The ground-state spin of Mn₄Fe₄ as a triply bridged double cubane

Sites 1, 5, 6, 7 are Mn³⁺ (s = 2); sites 2, 3, 4, 8 are Fe³⁺ (s = 5/2). H = Σ J Sᵢ·Sⱼ over 15 bonds (model values, cm⁻¹):
J = 20 on 1–2, 1–3, 1–4, 2–3, 2–4, 3–4, 5–8, 6–8, 7–8
J = 10 on 2–7, 3–6, 4–5
J = −4 on 5–6, 5–7, 6–7
Without diagonalizing, which total spin from 0 to 18 has the least energy E(S)? M is the total Sᶻ.

Bounds are rounded outwards (lower ones down, upper ones up). Differences and the percentage come from the printed bounds.

Lieb–Mattis fails on the loop 1–2–3–1, with its 3 antiferromagnetic bonds. A best collinear state turns 2, 3, 8 down and frustrates 1–4, 2–3, 4–5, for an energy −1173 + 2×275 = −623 and |M| = 3.

S(A) sums the spins on the sites A, and a ⊗ b → c gives the sizes of two spins and of their sum. In a coupled state Sᵢ acts as gᵢS(A) (projection theorem), with g = 1 at first. Joining A to B adds the energy K times the product S(A)·S(B), where K = Σ J gᵢgⱼ over the bonds between them:
  Align S(1,3) to 9/2: g = 4/9 for s = 2 and 5/9 for s = 5/2, inner bonds 20×5 = 100.
  Align S(2,4) to 5: g = 1/2, inner bonds 20×6.25 = 125.
  Align S(5,7) to 4: g = 1/2, inner bonds −4×4 = −16.
  S(1,3) with S(2,4), 9/2 ⊗ 5 → 1/2: product (0.75 − 24.75 − 30)/2 = −27, K = 2×20×(4/9)×(1/2) + 2×20×(1/2)×(5/9) = 20, energy −540; g scales by (24.75 − 27)/0.75 = −3 and 4.
  S(1,2,3,4) with S(5,7), 1/2 ⊗ 4 → 7/2: product (15.75 − 0.75 − 20)/2 = −2.5, K = 2×10×(1/2)×2 = 20, energy −50; g scales by (0.75 − 2.5)/15.75 = −1/9 and 10/9.
  S(1…5,7) with S₆, 7/2 ⊗ 2 → 11/2: product (35.75 − 15.75 − 6)/2 = 7, K = 10×(5/27) − 2×4×(5/9) = −70/27, energy −490/27; g scales by (15.75 + 7)/35.75 = 7/11 and 4/11.
  S(1…7) with S₈, 11/2 ⊗ 5/2 → 3: product (12 − 35.75 − 8.75)/2 = −16.25, K = 2×20×(35/99) + 20×(4/11) = 2120/99, energy −34450/99.
So min E ≤ 100 + 125 − 16 − 540 − 50 − 490/27 − 34450/99 < −747.12, with S = 3. A matrix-product state certifies E(2) ≤ −775.27. Any sector with a lower bound above that is out.

Split H − 75M into solvable pieces, whose minima add up to a lower bound. M′ is a piece's own M:
  10 S₂·S₇ − 25M′ is least at 5/2 ⊗ 2 → 3/2: 10×(−5.5) − 25×(3/2) = −92.5; likewise S₃·S₆ and S₄·S₅
  −4 S₅·S₆ is least at 2 ⊗ 2 → 4: 4×(−4) = −16; likewise S₅·S₇ and S₆·S₇
  10 S₈·S(5,6) − 25M′ is least at 5/2 ⊗ 4 → 3/2: 10×(−12.5) − 25×(3/2) = −162.5; likewise S₈·S(5,7) and S₈·S(6,7)
  10 S(1,2,3,4)² − 50M′ is least at spin 3/2: 10×3.75 − 50×(3/2) = −37.5
Bonds in several pieces get their full J: 2×10 = 20 on 5–8 (and bonds equivalent by symmetry). The pieces' fields total 50 on 1; 50 + 25 = 75 on 2, 3, 4; 3×25 = 75 on 5, 6, 7, 8. The field missing on single spins costs at most 25×2 = 50. Subtract the squares' s(s+1) terms, 322.5. The sum is −3×92.5 − 3×16 − 3×162.5 − 37.5 − 50 − 322.5 = −1223, so at M = S, E(S) ≥ −1223 + 75S. That reaches −775.27 at S ≈ 5.97, and excludes S ≥ 6.

A moment bound minimizes ⟨H⟩ requiring only ⟨O†O⟩ ≥ 0 for spin polynomials O of a given degree (at degree 3, scalars and vectors on connected sites), and that S² acts as S(S+1) in the moments used. Optimality adds two facts about a sector's lowest state: ⟨[H, Sᵢ·Sⱼ×Sₖ]⟩ = 0, and ⟨[O, [H, O]]⟩ ≥ 0 for O = Σ c Sᵢ·Sⱼ. Certified bounds on E(S) (costs are for S = 2), with a dash where one wasn't run:
S | multiplets | degree 1 (9 moments, <0.1 s) ≥ | degree 2 (100, <0.1 s) ≥ | + optimality (100, 0.1 s) ≥ | + degree 3 (556, 0.5 s) ≥ | trial ≤
0 | 1650 | −834.98 | −730.59 | – | – | –
1 | 4735 | −902.49 | −765.46 | −764.62 | −759.50 | −758.39
2 | 7221 | −926.60 | −782.30 | −781.37 | −776.83 | −775.27
3 | 8844 | −929.25 | −779.31 | −778.34 | −773.92 | −772.21
4 | 9500 | −911.33 | −755.25 | – | – | –
5 | 9250 | −873.10 | −709.72 | – | – | –
The spins not listed are already excluded.

Degree 1 removes none; degree 2 removes S = 0, 1, 4 and 5; optimality removes none; degree 3 removes S = 3. E(2) is enclosed to 1.56 cm⁻¹ (0.20% of 775.27). So the ground state has S = 2, and not the collinear 3. The lowest level of another spin lies between −773.92 + 775.27 = 1.35 and −772.21 + 776.83 = 4.62 cm⁻¹ higher.

Uncertified mean ⟨Sᶻᵢ⟩ at M = S = 2 in the last relaxation (trial state in brackets): 1.29 (1.28) on {1}, −0.67 (−0.67) on {2,3,4}, 1.45 (1.46) on {5,6,7}, −1.65 (−1.65) on {8}. Over all sites they add up to M, apart from rounding.